Choosing moments to bound the energy of a C₂₂H₁₆ hydrocarbon with four hexagons in the Hubbard model

The molecule is C₂₂H₁₆, with the SMILES c1ccc(-c2cccc3c(-c4ccccc4)cccc23)cc1. Its 22 carbons, numbered in that order, have one π orbital each, and the 25 bonds are 1–2–…–16, 17–18–19–20, 21–22, 1–22, 4–21, 5–20, 9–20, 10–17 and 11–16. The Hamiltonian is H = −t Σ hᵢⱼ + U Σ nᵢ↑nᵢ↓, where hᵢⱼ = Σσ (c†ᵢσ cⱼσ + h.c.) hops along a bond. Here t = 1 and U = 3, so energies are in units of t.

E₀ is the lowest energy of this finite lattice model with 22 π electrons. Which of 10 families of constraints raise a lower bound on it most cheaply?

Bounds are rounded outwards (lower ones down, upper ones up). Unless stated otherwise, gaps and percentages come from the printed numbers.

The Hückel levels are ±2.469, ±2.191, ±1.977, ±1.654, ±1.449, ±1.207, ±1 (three times), ±0.829 and ±0.468, so 22 free electrons close a shell below a gap of 0.936, at a total of −30.49. With the interaction, the best determinant found, which breaks spin symmetry with |n↑ − n↓| up to 0.59, gives E₀ ≤ −14.671, and a matrix-product state of bond dimension 200 gives E₀ ≤ −17.225. Their difference, 2.554, serves as the correlation energy.

A ground state makes the matrix ⟨A†B⟩ positive semidefinite for A, B in any list of operators, and has ⟨A†(Σnᵢ − 22)⟩ = 0, so the least ⟨H⟩ under these conditions is a lower bound. The first list has 1, cᵢσ, nᵢ, nᵢ↑nᵢ↓, cᵢ↑cᵢ↓, the spins Sᵢ and their adjoints. Averaging over spin rotations, particle–hole conjugation and the eight permutations of the atoms that preserve H leaves 391 unknown moments, and the bound is −30.487, which up to rounding is no better than dropping the interaction. No state has the optimal moments found. They make atom 4 empty, single and double with probabilities p₀ = 0.000, p₁ = 1.000 and p₂ = 0.000, for which Cauchy–Schwarz limits √(⟨h₃₄⟩² + ⟨h₄₅⟩² + ⟨h₄,₂₁⟩²) to √(8p₁)(√p₀ + √p₂) = 0.00, yet they have √(1.226² + 0.772² + 1.226²) = 1.90.

At atom 4 the equations of motion are
  [c₄↑, H] = −c₃↑ − c₅↑ − c₂₁↑ + 3n₄↓c₄↑,
  [n₄↓c₄↑, H] = 3n₄↓c₄↑ − (n₄↓c₃↑ − S⁻₄c₃↓ + c†₃↓c₄↑c₄↓) − (n₄↓c₅↑ − S⁻₄c₅↓ + c†₅↓c₄↑c₄↓) − (n₄↓c₂₁↑ − S⁻₄c₂₁↓ + c†₂₁↓c₄↑c₄↓).
They suggest some of these 10 candidates, each taken together with adjoints, spin-rotated images and i ↔ j:
- Hubbard operators: nᵢ↓cᵢ↑ on the 22 atoms
- hops: Σσ c†ᵢσ cⱼσ on the 25 bonds
- triplet pairs: cᵢ↑cⱼ↑ on the 25 bonds
- spin-dressed electrons: Sᶻᵢcⱼ↑ + S⁻ᵢcⱼ↓ on the 25 bonds
- charge-dressed electrons: nᵢcⱼ↑ on the 25 bonds
- pair-dressed holes: c†ⱼ↓cᵢ↑cᵢ↓ on the 25 bonds
- assisted hops: Σσ (nᵢ,−σ − ½)c†ᵢσ cⱼσ on the 25 bonds
- spin-dressed Hubbard operators: Sᶻᵢ(nⱼ↓ − ½)cⱼ↑ + S⁻ᵢ(nⱼ↑ − ½)cⱼ↓ on the 25 bonds
- distant spin dressings: Sᶻᵢcₖ↑ + S⁻ᵢcₖ↓ on the 34 pairs i, k two bonds apart
- two-site density matrices: ρ ⪰ 0 on the 25 bonds

Each round tries every candidate left. The table gives the share of the remaining gap that it closes, and in brackets the moments that it adds. Of those that close at least 2% and a third of the round's largest share, the best per added moment is kept. A row ends when its family is kept. We stop after five rounds. Figures for sets whose bounds aren't printed use unrounded values.

candidate | round 1 | round 2 | round 3 | round 4 | round 5
Hubbard operators | 88% (120) | 83% (110)
hops | 41% (350) | 28% (350) | 0% (350) | 0% (350) | 0% (350)
triplet pairs | 0% (96) | 0% (96) | 0% (96) | 0% (96) | 0% (96)
spin-dressed electrons | 0% (345) | 39% (335) | 52% (493)
charge-dressed electrons | 57% (345) | 39% (335) | 22% (493) | 3% (801) | 4% (1109)
pair-dressed holes | 45% (323) | 23% (323) | 8% (481) | 2% (815) | 5% (1123)
assisted hops | 39% (1044) | 29% (1034) | 0% (1034) | 0% (1034) | 0% (1008)
spin-dressed Hubbard operators | 0% (371) | 13% (361) | 25% (493) | 29% (789)
distant spin dressings | 0% (552) | 16% (552) | 21% (768) | 32% (1234) | 43% (1654)
two-site density matrices | 30% (10)

round | added | moments | largest block | seconds for the kept set | E₀ ≥ | gap/correlation energy
1 | two-site density matrices | 401 | 10 | 0.2 | −26.486 | 363%
2 | Hubbard operators | 511 | 18 | 0.3 | −18.761 | 60%
3 | spin-dressed electrons | 1004 | 37 | 1 | −17.960 | 29%
4 | spin-dressed Hubbard operators | 1793 | 56 | 3.0 | −17.747 | 20%
5 | distant spin dressings | 3447 | 82 | 16 | −17.520 | 12%

The spin-dressed electrons work together with the two-site density matrices: they raise the bound by under 0.001 in round 1, but by 3.610 in round 2. Once the Hubbard operators are in, the gain from spin-dressed electrons falls from 3.610 to 0.801. Leaving one family out of the final set multiplies its gap by 1.01 (two-site density matrices), 13 (Hubbard operators), 1.67 (spin-dressed electrons), 1.70 (spin-dressed Hubbard operators) and 1.77 (distant spin dressings).

Here are some uncertified moments of the optima found, beside the symmetry-averaged trial state's. Spin correlations are left out where the energy needn't fix them yet.

moment | round 1 | round 2 | round 5 | trial state
⟨n₁↑n₁↓⟩ | 0.063 | 0.118 | 0.139 | 0.145
⟨n₂↑n₂↓⟩ | 0.063 | 0.121 | 0.141 | 0.145
⟨n₃↑n₃↓⟩ | 0.063 | 0.114 | 0.139 | 0.145
⟨n₄↑n₄↓⟩ | 0.052 | 0.134 | 0.159 | 0.162
⟨n₅↑n₅↓⟩ | 0.053 | 0.126 | 0.154 | 0.160
⟨n₆↑n₆↓⟩ | 0.062 | 0.113 | 0.137 | 0.146
⟨n₇↑n₇↓⟩ | 0.062 | 0.120 | 0.138 | 0.146
⟨h₁₂⟩ | 1.328 | 1.144 | 1.149 | 1.163
⟨h₂₃⟩ | 1.328 | 1.180 | 1.192 | 1.188
⟨h₃₄⟩ | 1.207 | 1.045 | 1.081 | 1.106
⟨h₄₅⟩ | 0.880 | 0.820 | 0.760 | 0.682
⟨h₅₆⟩ | 1.226 | 1.076 | 1.153 | 1.201
⟨h₅,₂₀⟩ | 1.072 | 0.916 | 0.929 | 0.930
⟨h₆₇⟩ | 1.320 | 1.144 | 1.102 | 1.080
⟨S₁·S₂⟩ | – | – | −0.291 | −0.279
⟨S₂·S₃⟩ | – | – | −0.310 | −0.290
⟨S₃·S₄⟩ | – | – | −0.245 | −0.244
⟨S₄·S₅⟩ | – | – | −0.122 | −0.084
⟨S₅·S₆⟩ | – | – | −0.296 | −0.290
⟨S₅·S₂₀⟩ | – | – | −0.177 | −0.163

With the multipliers checked in interval arithmetic, the families kept give −17.520 ≤ E₀ ≤ −17.225. For other values of U, here is the bracket with the first list and Hubbard operators, and the share of it that one more family closes.

U | 1 | 2 | 4 | 8 | 16
E₀ ≤ | −25.336 | −20.905 | −14.297 | −8.011 | −4.151
E₀ ≥ | −25.587 | −21.759 | −16.387 | −10.568 | −5.931
hops | 0% | 0% | 0% | 0% | 0%
triplet pairs | 0% | 0% | 0% | 0% | 0%
spin-dressed electrons | 51% | 54% | 50% | 50% | 54%
charge-dressed electrons | 25% | 23% | 21% | 19% | 16%
pair-dressed holes | 10% | 9% | 7% | 4% | 2%
assisted hops | 0% | 0% | 0% | 0% | 0%
spin-dressed Hubbard operators | 22% | 23% | 28% | 45% | 56%
distant spin dressings | 24% | 23% | 19% | 16% | 10%
two-site density matrices | 0% | 0% | 0% | 0% | 0%